Barta and Temple with polynomials for a quadratic-plus-quartic potential in a box

A particle in the interval |x| < 1, with ψ = 0 on the boundary, has H = −d²/dx² + V with V = 30x² − 30x⁴ (ħ²/2m = 1). E₀ is its lowest energy among odd states. Enclose E₀.

Bounds are rounded outwards (lower ones down, upper ones up), the second level without V is rounded down, and energy variances are rounded up. Gaps and percentages come from the rounded numbers as printed.

Writing ψ = xf(|x|) makes f a radial function in 3 dimensions, with ∇²f = f″ + 2f′/x and weight x². Below, x stands for |x|.

If f > 0 inside, Barta's inequality gives E₀ ≥ inf U, where U = Hf/f.

For f = (1 − x²)(1 − 3x²/7) = 1 − 10x²/7 + 3x⁴/7, Hf = 60/7 + 150x²/7 − 510x⁴/7 + 390x⁶/7 − 90x⁸/7, and
  (7 − 3x²)(U − 60/7) = 1650x²/7 − 300x⁴ + 90x⁶ = x²(1 − x²)(210 − 90x²) + 180x²/7 ≥ 0
so E₀ ≥ 60/7 > 8.57.

For f = (1 − x²)(1 − 7x²/6 + 5x⁴/6) = 1 − 13x²/6 + 2x⁴ − 5x⁶/6, Hf = 13 − 10x² − 60x⁴ + 125x⁶ − 85x⁸ + 25x¹⁰, and
  (1 − x)(1 + x)(6 − 7x² + 5x⁴)(U − 13) = 109x² − 516x⁴ + 815x⁶ − 510x⁸ + 150x¹⁰ = x²(x² − 1/2)²[150(x² − 6/5)² + 460/3] + (289/6)x²(x² − 10/17)² ≥ 0
so E₀ ≥ 13.

Without V the second level of this sector is 4π² > 39. As
  V = 30x² − 30x⁴ = 30x²(1 − x²) ≥ 0
H's second level is E₁ ≥ 39 = ρ. If E₁ ≥ ρ, then (H − E₀)(H − ρ) ≥ 0, so a state of mean energy η < ρ and variance σ² gives Temple's bounds η − σ²/(ρ − η) ≤ E₀ ≤ η.

For f = 1 − 3x²/2 + x⁴/2, (H − 15)f = −6 + 85x²/2 − 165x⁴/2 + 60x⁶ − 15x⁸. Averaging over the normalized measure, ⟨xⁿ⟩ = 3/(n + 3). Then
  ‖f‖² = ⟨1 − 3x² + 13x⁴/4 − 3x⁶/2 + x⁸/4⟩ = 1 − 9/5 + 39/28 − 1/2 + 3/44 = 62/385
  (f, (H − 15)f) = ⟨−6 + 103x²/2 − 597x⁴/4 + 205x⁶ − 585x⁸/4 + 105x¹⁰/2 − 15x¹²/2⟩ = −6 + 309/10 − 1791/28 + 205/3 − 1755/44 + 315/26 − 3/2 = −29/15015
  ‖(H − 15)f‖² = ⟨36 − 510x² + 11185x⁴/4 − 15465x⁶/2 + 48345x⁸/4 − 11175x¹⁰ + 6075x¹² − 1800x¹⁴ + 225x¹⁶⟩ = 36 − 306 + 33555/28 − 5155/2 + 13185/4 − 33525/13 + 1215 − 5400/17 + 675/19 = 34565/29393
so η = 15 + (−29/15015)/(62/385) = 36241/2418 and σ² = (34565/29393)/(62/385) − (29/2418)² < 7.31. Thus E₀ ≥ 36241/2418 − 7.31/(39 − 36241/2418) > 14.68.

So 14.68 ≤ E₀ ≤ 14.99, a gap of 3.1% of the kinetic energy (10.0). Numerically (uncertified) E₀ ≈ 14.795. On the same scale the lower bounds 8.57, 13.00 and 14.68 miss it by 62%, 18% and 1.2%, and the upper by 2.0%.